Casimir inequalities for a spin-½ Heisenberg strip with one site, two triangles and one square per cell

Each site n ∈ ℤ has a spin Sₙ of length ½ (ħ = 1), and

H = Σₙ [Sₙ·Sₙ₊₁ + Sₙ·Sₙ₊₃ + Sₙ·Sₙ₊₄].

Bound the ground-state energy per site, e, in exact rationals by adding angular momenta.

Bounds and percentage ranges are rounded outwards (lower ends down, upper ends up), but a fraction's decimal after ≈ is rounded to the nearest. The gap and percentages come from the printed bounds.

Averaged over n, let x = ⟨Sₙ·Sₙ₊₁⟩, y = ⟨Sₙ·Sₙ₊₃⟩ and z = ⟨Sₙ·Sₙ₊₄⟩, so that e = x + y + z. A block here is two groups of spins, with one coupling inside each and one between them. The pairs in a group of total length A add up to [A(A + 1) − Σs(s + 1)]/2, and groups of lengths A ≥ B have a scalar product in [−B(A + 1), AB]. A block's lowest level is a linear inequality on the means, and a linear program combines these.

Single bonds give x ≥ −3/4, y ≥ −3/4 and z ≥ −3/4, so e ≥ −3/4 − 3/4 − 3/4 = −9/4 = −2.25.

Blocks of three spins:
- (S₁ + S₂ + S₅)² ≥ 3/4 (spin ½ or more) puts its three pairs' sum at or above (3/4 − 3×3/4)/2, so x + y + z ≥ −3/4 (the last optimum had −9/4).
Then e = (x + y + z) ≥ −3/4 = −0.75. An optimal point is x = 1/4, y = −1/2, z = −1/2. Such blocks of four, five or six gain nothing in x, y and z alone.

Bring in the uncoupled p = ⟨Sₙ·Sₙ₊₂⟩, q = ⟨Sₙ·Sₙ₊₅⟩, r = ⟨Sₙ·Sₙ₊₆⟩ and t = ⟨Sₙ·Sₙ₊₇⟩, which must cancel in the end:
- With S₁ + S₂ + S₅ and S₃ + S₇ of lengths (½, 0), (½, 1), (3/2, 0) or (3/2, 1), −6 (S₃ + S₇)·(S₁ + S₂ + S₅) + 4 (S₁·S₂ + S₁·S₅ + S₂·S₅) + 3 S₃·S₇ is at least 0 − 3 − 9/4 = −21/4, −3 − 3 + 3/4 = −21/4, 0 + 3 − 9/4 = 3/4 or −9 + 3 + 3/4 = −21/4, so −2x + 4y + 7z − 18p − 6q − 6r ≥ −21/4.
- With S₁ + S₂ + S₃ + S₅ + S₆ of length ½, 3/2 or 5/2, −3 S₈·(S₁ + S₂ + S₃ + S₅ + S₆) + S₁·S₂ + S₁·S₃ + S₁·S₅ + S₁·S₆ + S₂·S₃ + S₂·S₅ + S₂·S₆ + S₃·S₅ + S₃·S₆ + S₅·S₆ is at least −3/4 − 3/2 = −9/4, −9/4 + 0 = −9/4 or −15/4 + 5/2 = −5/4, so 3x − y + 2z − p − 2q − 3r − 3t ≥ −9/4.
- With S₁ + S₂ + S₄ + S₆ + S₈ of length ½, 3/2 or 5/2, 3 S₅·(S₁ + S₂ + S₄ + S₆ + S₈) + S₁·S₂ + S₁·S₄ + S₁·S₆ + S₁·S₈ + S₂·S₄ + S₂·S₆ + S₂·S₈ + S₄·S₆ + S₄·S₈ + S₆·S₈ is at least −9/4 − 3/2 = −15/4, −15/4 + 0 = −15/4 or −21/4 + 5/2 = −11/4, so 7x + 7y + 5z + 3p + q + r + t ≥ −15/4.
- With S₅ + S₆ of length 0 or 1, 2 (S₅ + S₆)·(S₁ + S₂ + S₉) + 5 S₅·S₆ is at least 0 − 15/4 = −15/4 or −5 + 5/4 = −15/4, so 5x + 4y + 6z + 2q ≥ −15/4.
- S₅·(S₁ + S₉) ≥ −½×(1 + 1), so z ≥ −1/2.
- With S₁ + S₅ of length 0 or 1, −2 S₃·(S₁ + S₅) + S₁·S₅ is at least 0 − 3/4 = −3/4 or −1 + 1/4 = −3/4, so z − 4p ≥ −3/4.
- With S₁ + S₃ of length 0 or 1, −2 S₈·(S₁ + S₃) + S₁·S₃ is at least 0 − 3/4 = −3/4 or −1 + 1/4 = −3/4, so p − 2q − 2t ≥ −3/4.
Then e = (7/514)(−2x + 4y + 7z − 18p − 6q − 6r) + (3/257)(3x − y + 2z − p − 2q − 3r − 3t) + (30/257)(7x + 7y + 5z + 3p + q + r + t) + (9/257)(5x + 4y + 6z + 2q) + (111/2056)z + (69/2056)(z − 4p) + (21/514)(p − 2q − 2t) ≥ −147/2056 − 27/1028 − 225/514 − 135/1028 − 111/4112 − 207/8224 − 63/2056 = −6165/8224 ≈ −0.7496.

All two-group blocks of up to six among nine consecutive spins, with 8 unknowns, give e ≥ −0.7004 from 8 inequalities, a separate certificate that is not printed. The uncoupled p, q, r and t were picked with hindsight, by trying subsets of the means in this program's certificate.

From above, take products of blocks in which two groups at full length are coupled to their least total spin. The projection theorem gives the moments, and a bond between blocks has their product. Periods of 1, 2, 3, 4 and 6 sites were searched.
- Single spins, repeated every two sites: point S₁ up and S₂ down. Then x = −1/4, y = −1/4 and z = 1/4, so e ≤ −1/4 = −0.25.
- Pairs, repeated every two sites: couple S₁ with S₂ to a singlet, so that ⟨S₁·S₂⟩ = −3/4. Then x = (−3/4 + 0)/2 = −3/8, y = 0 and z = 0, so e ≤ −3/8 = −0.375.
- Up to four spins, repeated every four sites: couple S₁ + S₃ (spin 1) with S₂ + S₄ (spin 1) to a singlet, so that, for example, ⟨S₁·S₂⟩ = −1/2. Then x = (−3×1/2 + 0)/4 = −3/8, y = (−1/2 + 3×0)/4 = −1/8 and z = 0, so e ≤ −1/2 = −0.5.

Numerically, weighted clusters of 13 spins certify e ≥ −0.585 (7 s), and a matrix-product state of bond dimension 32 certifies e ≤ −0.557 (1 s). The gap between the rational bounds −0.7004 (from all two-group blocks) and −1/2 is 0.200, about 36% of |e| ≈ 0.557. By the numerical bounds, the rational lower bound's own error is 57 to 72% of that gap.

The matrix-product state has x = −0.343, y = −0.098, z = −0.116, p = 0.129, q = 0.082, r = −0.071 and t = 0.065 (uncertified). Its excess over −6165/8224 is the sum of each inequality's slack times its multiplier:

inequality | slack | multiplier | product
−2x + 4y + 7z − 18p − 6q − 6r ≥ −21/4 | 2.344 | 7/514 | 0.032
3x − y + 2z − p − 2q − 3r − 3t ≥ −9/4 | 0.812 | 3/257 | 0.009
7x + 7y + 5z + 3p + q + r + t ≥ −15/4 | 0.546 | 30/257 | 0.064
5x + 4y + 6z + 2q ≥ −15/4 | 1.111 | 9/257 | 0.039
z ≥ −1/2 | 0.384 | 111/2056 | 0.021
z − 4p ≥ −3/4 | 0.118 | 69/2056 | 0.004
p − 2q − 2t ≥ −3/4 | 0.585 | 21/514 | 0.024

These products, from the rounded means, add up to 0.193.

With coupling J on the z bonds, e = x + y + Jz. Keep to coupled pairs. Other blocks then matter too:
- S₄·(S₁ + S₃ + S₅ + S₇) ≥ −½×(2 + 1), so x + y ≥ −3/4.

J | optimal x, y, z | e ≥
0 to 1 | −1/4, −1/2, 0 | −3/4
1 to 4 | 0, −1/4, −1/2 | −1/4 − (1/2)J